Weighted clusters for the spin-1/2 XY model on the Kekulé honeycomb lattice, J = (1, 0.5), Δ = 0

Spins 1/2 sit on the infinite Kekulé honeycomb lattice. Its 2D cell has six sites (A1 to A6), and A6(0,−1) is A6 shifted by (0,−1) cells. Each cell's nine bonds form two symmetry classes:
class 1, J₁ = 1: A1–A2, A1–A4, A2–A3, A3–A6, A4–A5, A5–A6 (making hexagons)
class 2, J₂ = 0.5: A1–A6(0,−1), A2–A5(1,−1), A3–A4(1,0) (making dimers)
H = Σ J (SˣᵢSˣⱼ + SʸᵢSʸⱼ + Δ SᶻᵢSᶻⱼ) counts each bond once, with Δ = 0 and ħ = 1. Bound the ground-state energy per site, e.

Bounds are rounded outwards (lower ones down, upper ones up). Gaps and percentages come from the printed numbers.

Let t₁, t₂ be the means of ⟨SˣSˣ + SʸSʸ⟩ over each class and z₁, z₂ those of ⟨SᶻSᶻ⟩ over each class. Then e = t₁ + 0.25 t₂. One bond splits by its total Sᶻ, with levels −0.5, 0.5, 0 in class 1; −0.25, 0.25, 0 in class 2. Term by term, e ≥ −0.5 − (1/2) × 0.25 = −0.6250.

Any state bounds e from above. These repeat a unit along the given cell vectors, perhaps with commuting or disjoint gates on top, so that interval arithmetic can evaluate them on the infinite lattice.
optimized unit | repeated by | e ≤
six unentangled spins | (1,0) (0,1) | −0.3125 + 10⁻⁶
six spins with 9 commuting gates exp(−iθSᶻSᶻ), one a bond, in local axes | (1,0) (0,1) | −0.3538
two 12-site clusters | (2,−2) (1,1) | −0.3574
two 12-site clusters joined by six 4-site gates | (2,−2) (1,1) | −0.3605

For Anderson's cluster bound, spread one cell's total couplings, 6 for t₁, 1.5 for t₂, 0 for z₁ and 0 for z₂, over the matching terms in a cluster, to make an operator W. Averaged over its symmetry copies, ⟨W⟩ = 6e in the ground state, so e ≥ λ/6 for its lowest eigenvalue λ. The weights can be tuned, and other terms added with weights that cancel over equivalent places, since neither changes that average. These are six of 44 clusters tried with tuned weights, each the best trade-off of bound and simplicity in its size range, except V, picked as a weaker contrast:
I, a class-2 bond with three of its four neighbours: A1, A6(0,−1), A4, A2, A5(0,−1)
II, A1 with two of its three neighbours and four further sites: A1, A2, A4, A3(−1,0), A5(1,−1), A3, A5
III, A1 with its three neighbours and five further sites: A1, A6(0,−1), A2, A4, A3, A5, A6, A3(−1,0), A5(1,−1)
IV, a class-1 hexagon with its six neighbours: A1, A2, A3, A6, A5, A4, A1(0,1), A3(−1,0), A4(1,0), A6(0,−1), A2(−1,1), A5(1,−1)
V, a hexagon with its six neighbours: A1, A4, A3(−1,0), A2(−1,0), A5(0,−1), A6(0,−1), A2, A5, A1(−1,0), A3(0,−1), A4(0,−1), A6(−1,0)
VI, A1 with its three neighbours and ten further sites: A1, A6(0,−1), A2, A4, A3, A5, A6, A3(−1,0), A5(1,−1), A3(0,−1), A5(0,−1), A1(0,1), A4(1,0), A2(−1,1)

The table has certified lower bounds on e, with the number of free weights in brackets. The gap is from a row's best bound to the best trial state's energy, relative to that energy's magnitude, 0.3605.
cluster | sites | bonds by class | equal weights | tuned weights | added pair terms | added four-site terms | gap | seconds
I | 5 | 3+1 | −0.4256 | −0.4070 (4) | −0.4003 (8) | −0.4002 (15) | 11% | 0.1
II | 7 | 4+2 | −0.3960 | −0.3890 (2) | −0.3850 (8) | −0.3848 (30) | 6.7% | 0.4
III | 9 | 6+3 | −0.3833 | −0.3799 (6) | −0.3784 (24) | not run | 5.0% | 0.8
IV | 12 | 6+6 | −0.3757 | none free | none free | none free | 4.2% | 0.5
V | 12 | 9+3 | −0.3965 | −0.3806 (2) | −0.3793 (6) | not run | 5.2% | 2
VI | 14 | 8+6 | −0.3820 | −0.3735 (12) | −0.3693 (68) | not run | 2.4% | 46
On VI, tuned weights close 40% of the gap from −0.3820 and added pair terms 20%. The 9 sites of III beat the 12 of V by 0.0009.

Number the sites of IV from 1 to 12. Equal weights put 1 for t₁ on 1–2, 1–6, 2–3, 3–4, 4–5, 5–6; 0.25 for t₂ on 1–10, 2–12, 3–9, 4–7, 5–11, 6–8; 0 for z₁ on 1–2, 1–6, 2–3, 3–4, 4–5, 5–6; 0 for z₂ on 1–10, 2–12, 3–9, 4–7, 5–11, 6–8. For total Sᶻ = 0, 1, 2, 3, 4, W's lowest levels are −2.2538, −2.2394, −2.1936, −2.1016, −1.7696, and no other sector goes below the least of them. Interval Cholesky factorization proves W ≥ −2.2538, so e ≥ −0.3757.

The best lower bound is the table's entry for VI with added pair terms, whose certificate isn't printed. So −0.3693 ≤ e ≤ −0.3605, which is 0.0480 to 0.0568 below the unentangled state's −0.3125. Quantum Monte Carlo on 864 sites at temperature 1/40 gives an uncertified −0.3626 ± 0.0001, 76% of the way from the lower bound to the upper.
uncertified mean | optimum of cluster VI | best trial state | difference × coefficient in e
t₁ | −0.3115 | −0.3074 | 0.0041
t₂ | −0.2310 | −0.2126 | 0.0046
z₁ | −0.0810 | −0.0774 | 0.0000
z₂ | −0.0290 | −0.0250 | 0.0000
The last column adds up to 0.0087, which differs from cluster VI's gap of 0.0088 owing to rounding.

Reusing cluster IV, without added terms, at other values of Δ gives these bounds, beside its uncertified means:
Δ | e ≥ | t₁ | t₂ | z₁ | z₂
−0.6 | −0.3300 | −0.30 | −0.27 | −0.05 | −0.03
−0.4 | −0.3428 | −0.30 | −0.26 | −0.06 | −0.03
−0.2 | −0.3581 | −0.31 | −0.26 | −0.07 | −0.03
0.2 | −0.3955 | −0.31 | −0.24 | −0.10 | −0.04
0.4 | −0.4175 | −0.31 | −0.23 | −0.11 | −0.04
0.8 | −0.4690 | −0.31 | −0.20 | −0.13 | −0.06
Used as a trial state at another Δ, the original ground state has energy e + (z₁ + 0.25 z₂)(Δ), which can't be below that row's bound. Since e ≤ −0.3605, Δ = 0.8 gives z₁ + 0.25 z₂ ≥ (−0.4690 + 0.3605)/0.8 ≥ −0.136 and Δ = −0.6 gives z₁ + 0.25 z₂ ≤ (−0.3300 + 0.3605)/(−0.6) ≤ −0.050.